Temple and Schur bounds for Mn₅ as an edge-capped cubane

All 5 sites are Mn²⁺ (s = 5/2). H = Σ J Sᵢ·Sⱼ over 8 bonds (model values, cm⁻¹):
J = 6 on 1–5, 2–5
J = 5 on 1–2, 1–3, 1–4
J = 4 on 2–3, 2–4, 3–4
Bound E(S), the lowest energy of total spin S, and find the ground state's spin.

Bounds are rounded outwards (lower ones down, upper ones up), and the squared elements w and the terms of Schur's sum are rounded up. Errors and differences come from the printed numbers.

With S(…) summing spins, H is H₀ = 4 S₃·S₄ + 4 S₂·S(3,4,5) + 5 S₁·S(2,3,4,5) plus V = S₁·S₅ + 2 S₂·S₅. If S(3,4), S(3,4,5) and S(2,3,4,5) have spins a, b and c, H₀ has Kambe's levels ε = 2 a(a+1) − 2 b(b+1) − 0.5 c(c+1) + 2.5 S(S+1) − 74.375. Piece by piece,
  S₅·S(1,2) ≥ −(5/2)×(5 + 1) = −15
  S₂·S₅ ≥ −(5/2)×(5/2 + 1) = −8.75
Pairs in several pieces get their full J: 2×1 = 2 on 2–5. So V ≥ −15 − 8.75 = −23.75.

By Weyl, a sector's nth level is at least its nth ε − 23.75; ρ is this bound for n = 2. Its first Kambe state has ⟨H⟩ = η ≥ E, where each bond of V adds J × projection factors × the dot product of the groups it joins. V's squared elements w to other states follow from 6j symbols, and only nonzero ones are listed. Temple gives E ≥ η − Σw/(ρ − η) if η < ρ. The Schur complement gives E ≥ L if L < ρ and Σ w/(ε − 23.75 − L) ≤ η − L.

S = 5/2, 111 multiplets: (a, b, c) = (5, 15/2, 5) at ε = −135, (4, 13/2, 5) at −125, (4, 13/2, 4) at −120, (3, 11/2, 5) at −115, …
  η = −135 + 1×(17/36)×(−15) + 2×(1/3)×(−85/4) = −156.25, and ρ = −148.75.
  To (5, 13/2, 5) at −105: w = (1 − 2×2)²×50/63 < 7.143
  To (5, 13/2, 4) at −100: w < 2.381
  Temple: E ≥ −156.25 − 9.524/7.5 ≥ −157.520.
  Schur: L = −156.58 works, as 7.143/27.83 + 2.381/32.83 ≤ 0.2567 + 0.0726 = 0.3293 ≤ 0.33.

S = 3/2, 84 multiplets: (a, b, c) = (4, 13/2, 4) at ε = −132.5, (3, 11/2, 4) at −122.5, (3, 11/2, 3) at −118.5, (2, 9/2, 4) at −112.5, …
  η = −132.5 + 1×(15/26)×(−25/2) + 2×(5/13)×(−75/4) = −8015/52, between −154.1347 and −154.1346, and ρ = −146.25.
  To (4, 11/2, 4) at −106.5: w = (5×1 − 8×2)²×175/4056 < 5.221
  To (4, 11/2, 3) at −102.5: w < 1.683
  Temple: E ≥ −154.1347 − 6.904/7.8846 ≥ −155.011.
  Schur: L = −154.411 works, as 5.221/24.161 + 1.683/28.161 ≤ 0.2161 + 0.0598 = 0.2759 ≤ 0.2763.

Diagonalization certifies −156.49707 ≤ E(5/2) ≤ −156.49706. Errors from that upper end, relative to η − E ≈ −156.25 + 156.49706 = 0.24706, with Schur and Ritz keeping the lowest Kambe states exactly:
  Weyl: ≥ −158.75 (912%)
  Temple: ≥ −157.520 (414%)
  1 to 5 states: ≥ −156.58 (34%), ≤ −156.25 (100%)
  10 to 16 states: ≥ −156.49785 (0.32%), ≤ −156.4943 (1.1%)
Second-order perturbation theory, −156.25 − 7.143/30 − 2.381/35 ≈ −156.556, is too low by 24% of η − E.

For other spins Weyl gives E(1/2) ≥ −149.75 from (3, 11/2, 3), E(7/2) ≥ −147.25 from (5, 15/2, 6), E(9/2) ≥ −131.75 from (5, 15/2, 7), and no less for the rest. So S = 5/2 is lowest, by between −154.411 + 156.49706 = 2.08606 and −154.1346 + 156.49707 = 2.36247 cm⁻¹.